Building the Kantorovich potential of three electrons on 8 sites of a face-centred cubic lattice

A finite lattice model has three electrons, at most one per site. With coordinates in units of 1/√2, the sites are A (4,0,0), B (0,2,0), C (2,2,0), D (1,3,0), E (2,4,0), F (1,2,1), G (2,3,1), H (0,2,2). The Coulomb pair energy 36/r is rounded to w = 36, 25, 21, 18, 15, 14, 12, 11, 10 at squared distances r² = 1, 2, 3, 4, 6, 7, 9, 10, 12. The mean occupations are ρ = A 0.1, B 0.3, C 0.3, D 0.5, E 0.8, F 0.3, G 0.45, H 0.25. A plan is a mixture of configurations (lists of occupied sites) with these means, and V is the least mean repulsion of any plan. No quantum state with these occupations has less.

The pair energies are
   B  C  D  E  F  G  H
A 11 18 12 11 14 14 10
B    25 36 18 36 21 25
C       36 25 36 36 18
D          36 36 36 21
E             21 36 15
F                36 36
G                   21

Given any potential u on the sites, call a configuration's repulsion minus its sum of u its net energy. If c is the lowest of the 56 net energies, averaging gives V ≥ c + Σ u_i ρ_i. Start from u = 0. The lowest configuration is AEH, so V ≥ c = 11 + 10 + 15 = 36.

If every lowest configuration has at most k electrons in a set S, but ρ(S) > k, raising u on S by δ gains δ(ρ(S) − k), until a fuller configuration ties. Each step scans many sets for an S with a large gain. It lists the configurations that are lowest, then one that ties with them soonest and its present net energy. A site written twice counts double, and is raised by 2δ.
1. S = BCDEFGH has ρ = 2.9 but gets 2 from AEH. BEH has 3 there, at 58, so δ = 22. Now u = (0, 22, 22, 22, 22, 22, 22, 22), c = −8, V ≥ 55.8.
2. S = DEG has ρ = 1.75 but gets 1 from AEH, BEH, CEH. DEH has 2 there, at 72 − 22 − 22 − 22 = 6, so δ = 14. Now u = (0, 22, 22, 36, 36, 22, 36, 22), c = −22, V ≥ 66.3.
3. S = CDEFG has ρ = 2.35 but gets at most 2 from AEH, BEH, CEH, DEH, EGH. DEF has 3 there, at 93 − 36 − 36 − 22 = −1, so δ = 21. Now u = (0, 22, 43, 57, 57, 43, 57, 22), c = −64, V ≥ 73.65.
4. S = AB has ρ = 0.4 but gets none from CEH, DEF, DEH, EFG, EGH. BEG has 1 there, at 75 − 22 − 57 − 57 = −61, so δ = 3. Now u = (3, 25, 43, 57, 57, 43, 57, 22), c = −64, V ≥ 74.85.
5. S = ABCDFGH has ρ = 2.2 but gets 2 from BEG, CEH, DEF, DEH, EFG, EGH. DGH has 3 there, at 78 − 57 − 57 − 22 = −58, so δ = 6. Now u = (9, 31, 49, 63, 57, 49, 63, 28), c = −76, V ≥ 76.05.
6. S = ABCD has ρ = 1.2 but gets at most 1 from BEG, CEH, DEF, DEH, DGH, EFG, EGH. ADG has 2 there, at 62 − 9 − 63 − 63 = −73, so δ = 3. Now u = (12, 34, 52, 66, 57, 49, 63, 28), c = −79, V ≥ 76.65.
7. S = CFG has ρ = 1.05 but gets at most 1 from ADG, BEG, CEH, DEF, DEH, DGH. CEF has 2 there, at 82 − 52 − 57 − 49 = −76, so δ = 3. Now u = (12, 34, 55, 66, 57, 52, 66, 28), c = −82, V ≥ 76.8.
8. S = BCD has ρ = 1.1 but gets at most 1 from ADG, BEG, CEF, CEH, DEF, DGH, EFG. CDE has 2 there, at 97 − 55 − 66 − 57 = −81, so δ = 1. Now u = (12, 35, 56, 67, 57, 52, 66, 28), c = −83, V ≥ 76.9.
9. S = ABBCDFH has ρ = 2.05 but gets 2 from ADG, BEG, CDE, CEF, CEH, DEF, DGH. BCE has 3 there, at 68 − 35 − 56 − 57 = −80, so δ = 3. Now u = (15, 41, 59, 70, 57, 55, 66, 31), c = −89, V ≥ 77.05.

The lowest configurations can now be mixed into ρ, and such a plan attains the bound:
probability | configuration | repulsion | sum of u
0.25 | BEG | 18 + 21 + 36 = 75 | 164
0.25 | DEF | 36 + 36 + 21 = 93 | 182
0.15 | CEH | 25 + 18 + 15 = 58 | 147
0.1 | ADG | 12 + 14 + 36 = 62 | 151
0.1 | DGH | 36 + 21 + 21 = 78 | 167
0.05 | BCE | 25 + 18 + 25 = 68 | 157
0.05 | CDE | 36 + 25 + 36 = 97 | 186
0.05 | CEF | 25 + 36 + 21 = 82 | 171
Hence V = 0.25·75 + 0.25·93 + 0.15·58 + 0.1·62 + 0.1·78 + 0.05·68 + 0.05·97 + 0.05·82 = 77.05, which is 28.82 below the mean field, Σ_{i<j} w_ij ρ_i ρ_j ≈ 105.87. Relative to that 28.82, the gap was 142% initially, 37% after step 2, 3.5% after step 5, 0.87% after step 7 and 0.52% after step 8.

A state with this density exceeds V by its mean net energy above c. The next configurations are CDG (2 above), DEH (3 above), CDH (4 above), CEG (4 above), DEG (4 above) and EFG (4 above). So any state with this density, quantum or classical, whose repulsion is at most 77.25 has at least 90% of its probability on the eight lowest ones.